Four neutrons in the 0j15/2 shell with a Gaussian force: bounds on the ground state

Four neutrons occupy one j = 15/2 orbit, a finite basis of 16 states. In MeV,
H = −2 n₀ − 0.64 n₂ − 0.34 n₄ − 0.23 n₆ − 0.17 n₈ − 0.13 n₁₀ − 0.1 n₁₂ − 0.07 n₁₄,
where n_J counts the pairs of angular momentum J = 0, 2, …, 14. The pair energies come, scaled and rounded, from an attraction ∝ exp(−r²/μ²) that acts only in even partial waves, with μ = 0.5 in units of the oscillator length. Bound E, the lowest of the 86 levels with any total spin I.

Bounds are rounded outwards (lower ones down, upper ones up), and the certificate's collected terms down. Gaps and percentages come from the printed numbers.

⟨H⟩ depends only on the mean n_J ≥ 0, so minimizing it under any conditions that every state obeys bounds E from below. There are 4·3/2 = 6 pairs, so E ≥ 6·(−2) = −12. That minimum has n₀ = 6.

The square of the rank-k multipole operator (k = 1, …, 15) can't be negative. Recoupled into pairs, it is G_k = 4 + 2 Σ R_k(J) n_J ≥ 0, with R_k(J) = −16{15/2 15/2 J; 15/2 15/2 k} (a 6j symbol). With v particles unpaired (the seniority), the quasi-spin Casimir gives n₀ = (4 − v)(14 − v)/32. The levels divide into 1 with v = 0, 7 with v = 2 and 78 with v = 4, so n₀ ≤ 7/4.

Of these 16 inequalities the minimum violates nine. Each step imposes the violated one that raises the bound most. Only the closest runners-up are named, and bounds come from the unrounded minima.
1. G₁₅ ≈ 4 − 2 n₀ − 1.3725 n₂ − 0.5635 n₄ − 0.1342 n₆ − 0.0175 n₈ − 0.0011 n₁₀ − 3×10⁻⁵ n₁₂ − 2×10⁻⁷ n₁₄ is −8 there. Imposing G₁₅ ≥ 0 gives E ≥ −4.6154, at n₀ ≈ 1.96 and n₈ ≈ 4.04. In its place, n₀ ≤ 7/4 would give −6.2200, G₃ (which was −8.0) would give −6.9672 and G₅ (which was −8.0) would give −7.0729.
2. G₁₃ ≈ 4 − 2 n₀ + 0.4471 n₂ + 0.474 n₄ − 0.7567 n₆ − 0.5047 n₈ − 0.0927 n₁₀ − 0.0054 n₁₂ − 0.0001 n₁₄ is −2.0 there. Imposing G₁₃ ≥ 0 gives E ≥ −4.4108, at n₀ ≈ 1.90, n₄ ≈ 0.332 and n₁₀ ≈ 3.76. In its place, n₀ ≤ 7/4 would give −4.4415, G₁ (which was −3.4) would give −4.4815 and G₅ (which was −2.1) would give −4.5334.
3. Imposing n₀ ≤ 7/4 gives E ≥ −4.2853, at n₀ = 7/4, n₄ ≈ 0.839, n₈ ≈ 1.41 and n₁₀ ≈ 2.00. In its place, G₁₁ (which was −2.4) would give −4.3218.
4. G₁ = 4 − (510 n₀ + 486 n₂ + 430 n₄ + 342 n₆ + 222 n₈ + 70 n₁₀ − 114 n₁₂ − 330 n₁₄)/255 is −2.69 there. Imposing G₁ ≥ 0 gives E ≥ −4.2007, at n₀ = 7/4, n₂ ≈ 0.350, n₈ ≈ 0.977, n₁₀ ≈ 1.76 and n₁₄ ≈ 1.16. In its place, G₁₁ (which was −1.7) would give −4.2253.
5. G₅ = 4 − (25194 n₀ + 9386 n₂ − 8758 n₄ − 7462 n₆ + 6738 n₈ + 4914 n₁₀ − 9438 n₁₂ + 11154 n₁₄)/12597 is −2.00 there. Imposing G₅ ≥ 0 gives E ≥ −4.1995, at n₀ = 7/4, n₂ ≈ 0.3490, n₈ ≈ 1.153, n₁₀ ≈ 0.7096, n₁₂ ≈ 1.504 and n₁₄ ≈ 0.5343. In its place, G₁₁ (which was −0.45) would give −4.1995.
Now all 16 hold. For a certificate, subtract the conditions with rounded multipliers, collect terms, and give all 6 pairs the lowest coefficient:
H ≥ H − 0.3405 G₁₅ − 0.03071 G₁₃ − 1.067 (7/4 − n₀) − 0.03638 G₁ − 0.0006074 G₅
≥ −3.50004 − 0.11661 n₀ − 0.11659 n₂ − 0.10178 n₄ − 0.11265 n₆ − 0.11655 n₈ − 0.11655 n₁₀ − 0.11655 n₁₂ − 0.11654 n₁₄
≥ −3.50004 − 6·0.11661 ≥ −4.1997. The unrounded certificate, which isn't printed, proves the stronger −4.1995.
Leaving out one group at a time, the linear program falls to −6.2200 without the odd-rank G_k, and can spare seniority or the even-rank G_k.

Trial states in this sector bound E from above. The one of seniority 0, with n_J ≈ 1.75, 0.18, 0.32, 0.46, 0.61, 0.75, 0.89, 1.04, gives E ≤ −4.1928. The best vector in 86 determinants (10 ms), with n_J ≈ 1.75, 0.18, 0.31, 0.46, 0.61, 0.76, 0.90, 1.03, gives E ≤ −4.1929. The best vector's excess of 0.0068 MeV over −4.1997 comes from the certificate's terms (multiplier times value in the unrounded state), led by 0.01483·0.314 for n₄ (68%) and 0.00396·0.459 for n₆ (27%).

For O of the form a†a†a† (T1) or a†a†a (T2), the three-body terms of O†O + OO† ≥ 0 cancel, which leaves 40 matrix conditions on the n_J, of size ≤ 8. Step 5 violates 18, above all T2 at rank 3/2. That one implies −75 n₀ + 93 n₂ + 24 n₄ + 101 n₆ + 64 n₈ + 46 n₁₀ − 17 n₁₂ + 17 n₁₄ ≥ 0, where step 5 has −8.8, and this cut alone gives −4.1990. With all 40, a minimum (uncertified) has n_J ≈ 1.75, 0.19, 0.31, 0.45, 0.61, 0.77, 0.91, 1.02.
conditions | E ≥ | gap | time
sum rules | −12.0000 | 250% | <1 ms
linear program | −4.1995 | 0.21% | 2 ms
+ T1 | −4.1995 | 0.21% | 30 ms
+ T2 | −4.1930 | 0.0032% | 80 ms
Gaps to the upper bound are shares of the 3.1229 MeV of binding below −1.0700, the mean energy of all states. So −4.1930 ≤ E ≤ −4.1929 MeV, with the lower bound from the T2 row, whose own certificate isn't printed.

At fixed I, Σ J(J + 1) n_J is fixed too, and each spin gets its own two lower bounds and upper bound. Here are eight of them.
I | levels | linear program | + T1, T2 | E ≤
0 | 3 | −4.20 | −4.20 | −4.19
2 | 4 | −3.03 | −2.89 | −2.82
3 | 2 | −2.10 | −1.91 | −1.46
4 | 6 | −2.99 | −2.86 | −2.53
5 | 3 | −2.06 | −1.87 | −1.47
6 | 7 | −2.94 | −2.82 | −2.42
7 | 4 | −2.00 | −1.82 | −1.40
8 | 7 | −2.88 | −2.75 | −2.36
The ground state lies at or below −4.19. Run on all 23 possible spins, listed or not, the linear program proves that it has I = 0, the least bound among the rest being −3.03 at I = 2.